Klein–Gordon levels of a spinless particle in a half-screened charge, from both sides

In the continuum in three dimensions (ħ = c = 1, unit mass), (E − V)²ψ = (1 − ∇²)ψ with V = −0.1(1 + e^(−0.2r))/r. The less singular solution is taken at r = 0. Bound the lowest positive E for ℓ = 0, ℓ = 1 and ℓ = 2. Errors are relative to the binding energy 1 − E.

Bounds are rounded outwards (lower ones down, upper ones up). Errors come from the printed numbers.

In each sector, and for any φ(r), completing a square gives 1 − ∇² ≥ M = 1 + φ′ + (2ℓ + 2)φ/r − φ². A solution needs (E − V)² ≥ M somewhere, and V ≤ 0, so E ≥ inf L with L = V + √M. From above, a trial energy E < 1 is at or above the level once ⟨(E − V)²⟩ ≥ 1 + ⟨p²⟩ in some state, so any reduced radial function u gives E ≤ ⟨V⟩ + √(1 + ⟨p²⟩ − ⟨V²⟩ + ⟨V⟩²). From a simple start, and with coefficients from convex optimization, each step adds the term that does best and can be rounded and proved in interval arithmetic, with near ties going to the shorter formula. A few of the others, picked by rank, are compared with it, using unrounded and uncertified optima. The tables give L at a few radii, the lower bound's error, and the time to round and prove it. Errors are measured from the middle of a validated node count's interval.

Take ℓ = 0. As V ≥ −0.2/r, N = ½ + √(0.25 − 0.04) ≈ 0.958258 gives E ≥ N/√(N² + 0.04) ≥ 0.9789 (110%).
1. With φ = 0.2/r + 0.165, M = 0.16/r² + 0.264/r + 0.972775 and L ≥ 0.9862, tightest at r ≈ 2.2 and ∞.
2. Adding r/(10 + r) removes 98% of the error. That gain would be 98% as large with 1/(20 + r) and 45% with 1/(1 + r). With φ = 0.0418/r + 0.2055 − 0.0755r/(10 + r), M = 0.04005276/r² + 0.3938202/r + 0.95776975 − 0.2201882/(10 + r) + 0.0310305r/(10 + r) + 0.0755r/(10 + r)² − 0.00570025r²/(10 + r)² and L ≥ 0.989882, tightest at r ≈ 3.2 and 14.
3. Adding e^(−0.5r) removes 73% of the error. That gain would be 91% as large with r/(25 + r²) and 62% with r e^(−0.2r). With φ = 0.0418/r + 0.2063 − 0.07838r/(10 + r) − 0.00399e^(−0.5r), φ′ + 2φ/r = 0.0418/r² + 0.4126/r − 0.15676(15 + r)/(10 + r)² + 0.001995(r − 4)e^(−0.5r)/r and L ≥ 0.989924, tightest at r ≈ 3.1 and 9.9.
4. Adding r e^(−0.05r) removes 58% of the error. That gain would be 85% as large with r/(400 + r²) and under 1% with 1/√r. With φ = 0.0418/r + 0.20555 − 0.067r/(10 + r) − 0.0032e^(−0.5r) − 0.0007845r e^(−0.05r), φ′ + 2φ/r = 0.0418/r² + 0.4111/r − 0.134(15 + r)/(10 + r)² + 0.0016(r − 4)e^(−0.5r)/r + 0.000039225(r − 60)e^(−0.05r) and L ≥ 0.9899331, tightest at r ≈ 3.0 and 10.
A node count gives 0.98993981 < E < 0.98993982.
step | L(1) | L(3.5) | L(7.5) | L(14) | L(30) | error | time
1 | 1.0000 | 0.9874 | 0.9891 | 0.9886 | 0.9875 | 37% | 40 ms
2 | 0.990741 | 0.989888 | 0.989927 | 0.989883 | 0.990096 | 0.57% | 0.1 s
3 | 0.989935 | 0.989925 | 0.989927 | 0.989940 | 0.990246 | 0.16% | 0.2 s
4 | 0.9899425 | 0.9899335 | 0.9899353 | 0.9899405 | 0.9900283 | 0.067% | 0.3 s
u = r e^(−0.18r) has ⟨p²⟩ = 0.0324, ⟨V⟩ = −2493/98000 ≈ −0.0254388 and ⟨V²⟩ = 29727/16625000 ≈ 0.0017881, so the root is about 1.0155092 and E ≤ 0.99008 (1.4%). u = r^0.92 e^(−0.166r) has ⟨p²⟩ ≈ 0.0328048, ⟨V⟩ ≈ −0.0256212 and ⟨V²⟩ ≈ 0.0020401, so the root is about 1.0155891 and E ≤ 0.989968 (0.28%). The Schrödinger level, near 0.990655 with its rest mass, is too high by about 7.1%.

Take ℓ = 1. As V ≥ −0.2/r, N = ½ + √(2.25 − 0.04) ≈ 1.98661 gives E ≥ N/√(N² + 0.04) ≥ 0.99497 (290%).
1. With φ = 0.18/r + 0.0486, M = 0.5076/r² + 0.176904/r + 0.99763804 and L ≥ 0.998686, tightest at r ≈ 6.7 and 43.
2. Adding r/(400 + r²) removes 85% of the error. That gain would be 95% as large with r/√(2500 + r²). With φ = 0.196/r + 0.0508 − 0.158r/(400 + r²), M = 0.549584/r² + 0.1832864/r + 0.99741936 − 0.728064/(400 + r²) + 0.0160528r/(400 + r²) + 0.291036r²/(400 + r²)² and L ≥ 0.9987076, tightest at r ≈ 38.
3. Adding e^(−0.5r) removes 62% of the error. That gain would be 99.6% as large with r e^(−0.2r). With φ = 0.186/r + 0.050776 − 0.1504r/(400 + r²) − 0.0826e^(−0.5r), φ′ + 4φ/r = 0.558/r² + 0.203104/r − 0.1504(2000 + 3r²)/(400 + r²)² + 0.0413(r − 8)e^(−0.5r)/r and L ≥ 0.9987099, tightest at r ≈ 38 and 640.
A node count gives 0.998711284 < E < 0.998711285.
step | L(10) | L(26) | L(45) | L(70) | L(100) | error | time
1 | 0.998797 | 0.998726 | 0.998687 | 0.998706 | 0.998729 | 2.0% | 50 ms
2 | 0.9987086 | 0.9987108 | 0.9987079 | 0.9987091 | 0.9987092 | 0.29% | 0.2 s
3 | 0.9987116 | 0.9987123 | 0.9987101 | 0.9987110 | 0.9987109 | 0.11% | 0.3 s
u = r² e^(−0.053r) has ⟨p²⟩ = 0.002809, ⟨V⟩ ≈ −0.00268816 and ⟨V²⟩ ≈ 0.00001023, so the root is about 1.00140202 and E ≤ 0.9987139 (0.20%). u = r^1.85 e^(−0.0489r) has ⟨p²⟩ ≈ 0.002800516, ⟨V⟩ ≈ −0.002686184 and ⟨V²⟩ ≈ 0.000010640, so the root is about 1.001397569 and E ≤ 0.99871139 (0.0082%).

Take ℓ = 2. As V ≥ −0.2/r, N = ½ + √(6.25 − 0.04) ≈ 2.99199 gives E ≥ N/√(N² + 0.04) ≥ 0.99777 (301%).
1. With φ = 0.09/r + 0.0327, M = 0.4419/r² + 0.190314/r + 0.99893071 and L ≥ 0.9994386, tightest at r ≈ 90.
2. Adding r/(25 + r²) removes 96% of the error. That gain would be 89% as large with e^(−0.1r). With φ = 0.7/r + 0.03335 − 0.697r/(25 + r²), M = 3.01/r² + 0.15341/r + 0.9988877775 − 3.9032/(25 + r²) + 0.0464899r/(25 + r²) + 0.908191r²/(25 + r²)² and L ≥ 0.99944369, tightest at r ≈ 80.
3. Adding e^(−0.05r) removes 68% of the error. That gain would be 92% as large with r e^(−0.2r). With φ = 0.88/r + 0.033347 − 0.87756r/(25 + r²) − 0.00068e^(−0.05r), φ′ + 6φ/r = 4.4/r² + 0.200082/r − 4.3878(35 + r²)/(25 + r²)² + 0.000034(r − 120)e^(−0.05r)/r and L ≥ 0.999443824, tightest at r ≈ 55 and 100.
A node count gives 0.99944388611 < E < 0.99944388612.
step | L(30) | L(65) | L(100) | L(150) | L(200) | error | time
1 | 0.9995370 | 0.9994427 | 0.9994389 | 0.9994429 | 0.9994467 | 0.95% | 50 ms
2 | 0.99944915 | 0.99944376 | 0.99944372 | 0.99944376 | 0.99944377 | 0.035% | 0.1 s
3 | 0.999444576 | 0.999443835 | 0.999443825 | 0.999443847 | 0.999443868 | 0.011% | 0.3 s
u = r³ e^(−0.033r) has ⟨p²⟩ = 0.001089, ⟨V⟩ ≈ −0.0011002567 and ⟨V²⟩ ≈ 0.0000014548, so the root is about 1.0005442298 and E ≤ 0.999443974 (0.016%). u = r^2.99 e^(−0.0333r) has ⟨p²⟩ ≈ 0.00111632222, ⟨V⟩ ≈ −0.00111399067 and ⟨V²⟩ ≈ 0.00000149249, so the root is about 1.00055787974 and E ≤ 0.9994438891 (0.00054%).

Without the node counts, the best bounds above put the steps from one of these levels to the next between 0.008741 and 0.008779, and between 0.0007324 and 0.0007340.